Grand potential of free fermions on the stacked honeycomb lattice with two types of bond at T = 1/2

The infinite stacked honeycomb lattice has sites A and B in each cell (r₁,r₂,r₃). With a bare letter meaning cell 0, the bonds of type 1 are the translates of A–A(0,0,1), A–B, A–B(−1,0,0) and A–B(0,−1,0); those of type 2 are the translates of B–B(0,0,1). Spinless fermions hop with the one-particle matrix h, whose elements are −2 on type 1 and −1 on type 2, at zero chemical potential. With Boltzmann's constant 1, bound W = −T ln 2 − Ω, where Ω is the grand potential per site.

Bounds are rounded outwards (lower ones down, upper ones up), and the gaps between them come from the printed numbers.

Over h's eigenvalues ε, Ω = ⟨ε⟩/2 − T⟨ln 2cosh(ε/2T)⟩. So W is the mean of g(x) = (1/2) ln cosh(√x) over the spectrum of x = h². As a sum of T ln(1 + x/ν²) over Matsubara frequencies ν, g has derivatives of alternating sign. The absolute entries of h map the site weights (5, 4) to (44, 38), at most 19/2 times as much, so x ≤ 361/4.

Summing the squares in a row of hᵏ gives the diagonal of h²ᵏ.
At A, h²: 5×2² = 20; h⁴: 20² + 6×6² + 8×4² = 744; h⁶: 2×84² + 3×68² + 12×20² + 3×16² + 6×14² + 8×8² = 35240; h⁸: 744² + 6×330² + 2×268² + 6×264² + 6×96² + 12×68² + 12×48² + 6×32² + 6×30² + 8×16² = 1920784.
At B, h²: 3×2² + 2×1² = 14; h⁴: 14² + 6×6² + 6×4² + 2×1² = 510; h⁶: 3×68² + 2×51² + 15×16² + 6×14² + 6×8² + 2×1² = 24476; h⁸: 510² + 6×330² + 6×216² + 2×136² + 6×96² + 12×48² + 12×44² + 6×32² + 6×30² + 6×16² + 2×1² = 1349686.

For k = 0, 1, …, the moments mₖ = ⟨xᵏ⟩ begin 1, 17, 627, 29858, 1635235, 97671222, 6179390286, 407052747300. The means of (361/4 − x)xᵏ begin 293/4, 3629/4, 106915/4, 2118899/2, 199634947/4, 5270874999/2.

A Gauss, Radau or Lobatto rule replaces the spectrum by a few weighted nodes with the same moments up to order K, fixing none, one or both ends of x's range as nodes. The others are the roots of a polynomial that is orthogonal under the weight which vanishes at those ends. The rule integrates a Hermite interpolant of g, whose remainder has one sign, so rules with a node at 0 give lower bounds and the others upper bounds.
K = 1: Lobatto gives (293/361) g(0) + (68/361) g(361/4), so W ≥ 0.829.
   Gauss gives g(17), so W ≤ 1.716.
K = 2: Radau gives (338/627) g(0) + (289/627) g(627/17), so W ≥ 1.239.
   Radau gives 0.9407 g(3629/293) + 0.05926 g(361/4) ≈ 1.330 + 0.261, so W ≤ 1.591.
K = 3: Lobatto gives 0.4704 g(0) + 0.5066 g(29.46) + 0.02300 g(361/4) ≈ 0 + 1.199 + 0.101, so W ≥ 1.300.
   Gauss, from the roots of 338x² − 19199x + 114457, gives 0.76351 g(6.7680) + 0.2365 g(50.03) ≈ 0.73063 + 0.75444, so W ≤ 1.486.
K = 4: Radau, from the roots of 114457x² − 9078029x + 133792181, gives 0.3829 g(0) + 0.4945 g(19.56) + 0.1226 g(59.75) ≈ 0 + 0.922 + 0.431, so W ≥ 1.353.
   Radau, from the roots of x² − 47.018x + 217.45, gives 0.69225 g(5.1999) + 0.29679 g(41.818) + 0.010960 g(361/4) ≈ 0.553 + 0.857 + 0.048, so W ≤ 1.458.

Gaps are relative to the last row's midpoint, W ≈ 1.40, and some odd K are skipped.
K | W ≥ | W ≤ | gap/W
5 | 1.367 | 1.430 | 4.5%
6 | 1.382 | 1.421 | 2.8%
7 | 1.387 | 1.412 | 1.8%
8 | 1.393 | 1.409 | 1.1%
10 | 1.3972 | 1.4036 | 0.46%
12 | 1.3989 | 1.4017 | 0.20%
14 | 1.3996 | 1.4009 | 0.093%
These rules and 14 exact moments took 0.2 s. The high-temperature series begins 17/4 − 209/8 + 14929/45 − 794257/144 ≈ −5206, with growing terms. At K = 8, knowing only x ≤ 361/2 gives W ≤ 1.411, and having no ceiling W ≤ 1.412, which multiply the gap by 1.1 and 1.2.

Now reverse the hopping's sign on the A–A(0,0,1) and A–B(0,−1,0) bonds.
At A, h²: 5×2² = 20; h⁴: 20² + 8×4² + 6×2² = 552; h⁶: 2×60² + 3×52² + 3×16² + 12×12² + 8×8² + 6×6² = 18536.
At B, h²: 3×2² + 2×1² = 14; h⁴: 14² + 6×4² + 6×2² + 2×1² = 318; h⁶: 3×52² + 3×16² + 6×8² + 6×6² + 2×3² + 2×1² = 9500.
The moments become 1, 17, 435, 14018, 522403, 21493782, …, first differing at m₂. With the same K for both models, it takes K = 3 to prove that this lowers Ω, by W ≥ 1.490 against the old bound, W ≤ 1.486.